Density-matrix bounds for dimethyl peroxide (CH₃OOCH₃) as the C1–O1 bond stretches, (6e, 6o)

The model geometry is C2, with these bond lengths in Å: C1–O1, C2–O2 1.40; O1–O2 1.42; C1–H1, C2–H6 1.10; C1–H2, C2–H5 1.09; C1–H3, C2–H4 1.09. Angles: O2–O1–C1 110°, H1–C1–O1 112°, H2–C1–O1 111°, H3–C1–O1 104°. Dihedrals: C2–O2–O1–C1 113°, O2–O1–C1–H1 −63°, H2–C1–O1–O2 60°, H3–C1–O1–O2 179°. From there C1–O1 is set to r = 1.2, 1.4, 1.7, 2, 2.4, 2.8 and 3.5 Å, the pieces moving rigidly. At each point H is the Coulomb Hamiltonian of 6 electrons in the 6 natural orbitals of a singlet CASSCF/6-31G solution, with 14 inner orbitals kept full. This finite model is defined by its integrals in double precision, and its lower bounds say nothing about the continuum.

Orbitals at 1.4 Å (main atomic weights):
1: σ(C2–H4); C2 2p 39%, H4 1s 35%
2: σ(C1–H2); C1 2p 34%, H2 1s 32%, C1 2s 11%
3: σ(C1–O1); O1 2p 57%, C1 2p 33%
4: σ*(C1–O1); C1 2p 39%, O1 2p 25%, C1 2s 18%
5: σ*(C1–H2); H2 1s 52%, C1 2p 36%
6: σ*(C2–H4); H4 1s 55%, C2 2p 30%

E(r) is H's lowest singlet eigenvalue, in millihartree (mEh) from −228.727 hartree. The correlation energy will mean its depth below the restricted Hartree–Fock solution of H that is reached from Φ, the closed-shell determinant of these orbitals with most weight in that state. How do the lower bounds hold up along this path, and do MP2 or coupled cluster fall below them?

Energy bounds are rounded outwards (lower ones down, upper ones up), and MP2, CCSD and CCSD(T) energies towards E. The bounds' gaps, and the percentages that follow, come from the printed numbers, and are rounded up where marked ≤.

⟨H⟩ is linear in the one- and two-electron density matrices (the moments), so its minimum under conditions that every state obeys is a lower bound, here certified in interval arithmetic. The minimizing moments are called the optimum. With annihilators a, occupations n = a†a and their total N, ⟨B†B⟩ ≥ 0 for any linear combination B of monomials aa (D), a†a† (Q) or a†a (G). For aaa (T1) or a†aa (T2), the three-electron terms cancel in ⟨B†B + BB†⟩ ≥ 0. The moments are spin-invariant, and obey the sum rules ⟨X(N − 6)⟩ = ⟨XS_z⟩ = 0 for X = 1 or a†a.

Full CI gives the trial state Ψ, which is numerically exact, so the gaps below are the lower bounds' own slack.
r | natural occupations | weight of Φ | correlation energy | E ≤
1.2 Å | 1.99 1.98 1.98 0.02 0.02 0.01 | 0.98 | 48.8 | 4.967
1.4 Å | 1.98 1.98 1.98 0.02 0.02 0.02 | 0.97 | 56.8 | −56.484
1.7 Å | 1.98 1.98 1.93 0.07 0.02 0.02 | 0.95 | 72.6 | −42.101
2 Å | 1.98 1.98 1.83 0.17 0.02 0.02 | 0.90 | 96.5 | −5.955
2.4 Å | 1.98 1.98 1.58 0.42 0.02 0.02 | 0.77 | 144 | 26.058
2.8 Å | 1.98 1.98 1.33 0.67 0.02 0.02 | 0.65 | 194 | 37.676
3.5 Å | 1.98 1.98 1.10 0.90 0.02 0.02 | 0.54 | 257 | 41.408

Lower bounds, with each gap as a share of the correlation energy:
r | DQ | DQG | DQG+T1 | DQG+T1+T2
1.2 Å | −30.6 (73%) | 3.979 (2.0%) | 4.924 (0.088%) | 4.965 (≤ 0.0041%)
1.4 Å | −99.4 (76%) | −57.642 (2.0%) | −56.573 (0.16%) | −56.487 (0.0053%)
1.7 Å | −89.8 (66%) | −43.616 (2.1%) | −42.239 (0.19%) | −42.106 (0.0069%)
2 Å | −55.0 (51%) | −7.927 (2.0%) | −6.083 (0.13%) | −5.960 (0.0052%)
2.4 Å | −52.0 (54%) | 24.01 (1.4%) | 25.981 (0.053%) | 26.054 (0.0028%)
2.8 Å | −103.8 (73%) | 36.084 (0.82%) | 37.644 (0.016%) | 37.675 (≤ 0.00052%)
3.5 Å | −177 (85%) | 40.525 (0.34%) | 41.403 (0.0019%) | 41.407 (≤ 0.00039%)
mean seconds | 0.07 | 0.1 | 0.2 | 1.6

Next is the DQG optimum, uncertified. An eigenvalue is the least value of a condition's mean square over B with coefficients of norm 1 (– if above −10⁻⁵).
r | DQG gap | largest difference from Ψ's occupations | T1 eigenvalue | T2 eigenvalue | gap closed by T1
1.2 Å | 0.988 | 0.0007 | −0.0010 | −0.0036 | 96%
1.4 Å | 1.158 | 0.0013 | −0.0043 | −0.0094 | 92%
1.7 Å | 1.515 | 0.0016 | −0.0029 | −0.0047 | 91%
2 Å | 1.972 | 0.0027 | −0.0047 | −0.0081 | 94%
2.4 Å | 2.048 | 0.0026 | −0.0055 | −0.0082 | 96%
2.8 Å | 1.592 | 0.0071 | −0.0052 | −0.0075 | 98%
3.5 Å | 0.883 | 0.011 | −0.0046 | −0.0069 | 99.4%

At 1.4 Å, Ψ has the leading weights |222000⟩ 0.970, |220200⟩ 0.0089, |022002⟩ 0.0059 (digits are occupations of that point's natural orbitals, in order). The DQG optimum violates T2, for example on orbitals 1 [σ(C2–H4)], 2 [σ(C1–H2)] and 3 [σ(C1–O1)]. Take B₁ = a†₃↓a₂↑a₁↑ and B₂ = a†₃↓a₃↑a₁↑ (braces are anticommutators).
rounded mean of | Ψ | DQG
{B₁†, B₁} = n₁↑n₂↑(1−n₃↓) + (1−n₁↑)(1−n₂↑)n₃↓ = n₃↓ + n₁↑n₂↑ − n₁↑n₃↓ − n₂↑n₃↓ | 0.0102 | 0.0048
{B₂†, B₂} = n₁↑n₃↑(1−n₃↓) + (1−n₁↑)(1−n₃↑)n₃↓ | 0.0015 | 0.0006
{B₁†, B₂} = [n₁↑(1−n₃↓) − (1−n₁↑)n₃↓]a†₂↑a₃↑ = (n₁↑ − n₃↓)a†₂↑a₃↑ | 0.0014 | 0.0032
In the last column the cross term's size exceeds the Cauchy–Schwarz limit √(0.0048×0.0006) = 0.0017. For B = B₁ − 2B₂, ⟨B†B + BB†⟩ = 0.0048 + 4×0.0006 − 4×0.0032 = −0.0056, against 0.0106 in Ψ. Alone, this 2×2 block gains next to nothing.

That optimum also violates T1, for example on orbitals 3 [σ(C1–O1)], 4 [σ*(C1–O1)] and 6 [σ*(C2–H4)]. Take B₁ = a₆↑a₄↓a₄↑ and B₂ = a₆↑a₃↓a₃↑.
rounded mean of | Ψ | DQG
{B₁†, B₁} = n₄↑n₄↓n₆↑ + (1−n₄↑)(1−n₄↓)(1−n₆↑) = 1 − n₄↑ − n₄↓ − n₆↑ + n₄↑n₄↓ + n₄↑n₆↑ + n₄↓n₆↑ | 0.9781 | 0.9865
{B₂†, B₂} = n₃↑n₃↓n₆↑ + (1−n₃↑)(1−n₃↓)(1−n₆↑) | 0.0189 | 0.0077
{B₁†, B₂} = [n₆↑ + (1−n₆↑)]a†₄↑a†₄↓a₃↓a₃↑ = a†₄↑a†₄↓a₃↓a₃↑ | −0.0945 | −0.0940
In the last column the cross term's size exceeds the Cauchy–Schwarz limit √(0.9865×0.0077) = 0.0872. For B = B₁ + 9B₂, ⟨B†B + BB†⟩ = 0.9865 + 81×0.0077 − 18×0.0940 = −0.0818, against 0.8080 in Ψ. Alone, this 2×2 block gains next to nothing.

At 2.4 Å, where the DQG gap is largest in mEh, Ψ has the leading weights |222000⟩ 0.774, |220200⟩ 0.207, |022002⟩ 0.0070. The DQG optimum violates T1, for example on orbitals 1 [σ(C2–H4)], 3 [σ(C1–O1)] and 6 [σ*(C2–H4)]. For B = a₆↑a₃↑a₁↑, {B†, B} = n₁↑n₃↑n₆↑ + (1−n₁↑)(1−n₃↑)(1−n₆↑) = 1 − n₁↑ − n₃↑ − n₆↑ + n₁↑n₃↑ + n₁↑n₆↑ + n₃↑n₆↑ has the rounded mean 0.000 in Ψ, but −0.003 in that optimum. Alone, this inequality gives E ≥ 24.273, closing 13% of the gap.

That optimum also violates T2, for example on orbitals 1 [σ(C2–H4)], 4 [σ*(C1–O1)] and 6 [σ*(C2–H4)]. For B = a†₄↓a₆↑a₁↑, {B†, B} = n₁↑(1−n₄↓)n₆↑ + (1−n₁↑)n₄↓(1−n₆↑) = n₄↓ − n₁↑n₄↓ + n₁↑n₆↑ − n₄↓n₆↑ has the rounded mean 0.000 in Ψ, but −0.003 in that optimum. Alone, this inequality gives E ≥ 24.273, closing 13% of the gap.

At 3.5 Å, Ψ has the leading weights |222000⟩ 0.539, |220200⟩ 0.442, |022002⟩ 0.0049. The DQG optimum violates T1, for example on orbitals 1 [σ(C2–H4)], 3 [σ(C1–O1)] and 6 [σ*(C2–H4)]. For B = a₆↑a₃↑a₁↑, {B†, B} = n₁↑n₃↑n₆↑ + (1−n₁↑)(1−n₃↑)(1−n₆↑) = 1 − n₁↑ − n₃↑ − n₆↑ + n₁↑n₃↑ + n₁↑n₆↑ + n₃↑n₆↑ has the rounded mean 0.0000 in Ψ, but −0.0012 in that optimum. Alone, this inequality, the better of two tried, gives E ≥ 40.548, closing 2.6% of the gap.

MP2, CCSD (iterated from the CISD amplitudes) and CCSD(T) are floating-point values for the same H, on the restricted Hartree–Fock solution that Φ relaxes to. A value below a lower bound is marked with the first rung that shows it. Unmarked values lie above E.
r | HOMO–LUMO gap (hartree) | MP2 | CCSD | CCSD(T)
1.2 Å | 1.34 | 20.1 | 4.986 | 4.971
1.4 Å | 1.27 | −38.3 | −56.435 | −56.471
1.7 Å | 0.88 | −16.4 | −41.946 | −42.062
2 Å | 0.60 | 32.6 | −5.62 | −5.896
2.4 Å | 0.40 | 89.1 | 26.60 | 25.955 < DQG+T1
2.8 Å | 0.29 | 119.5 | 38.21 | 37.13 < DQG+T1
3.5 Å | 0.19 | 113.2 | 41.81 | 40.12 < DQG
CCSD(T) is below this H's exact energy at 2.4 Å, 2.8 Å and 3.5 Å, at 3.5 Å by at least 41.407 − 40.12 = 1.287 mEh (0.50% of the correlation energy).

One point's lower bound and another's upper bound enclose E(3.5 Å) − E(1.4 Å), which the trial energies put at 97.892.
conditions | at least | at most | width over that
DQG | 40.525 − (−56.484) = 97.009 | 41.408 − (−57.642) = 99.05 | 2.1%
DQG+T1 | 41.403 − (−56.484) = 97.887 | 41.408 − (−56.573) = 97.981 | 0.096%
DQG+T1+T2 | 41.407 − (−56.484) = 97.891 | 41.408 − (−56.487) = 97.895 | 0.0041%
DQG proves that 1.4 Å is the lowest of these points in this orbital space, whereas DQ cannot rule out 1.7 Å, 2.8 Å or 3.5 Å.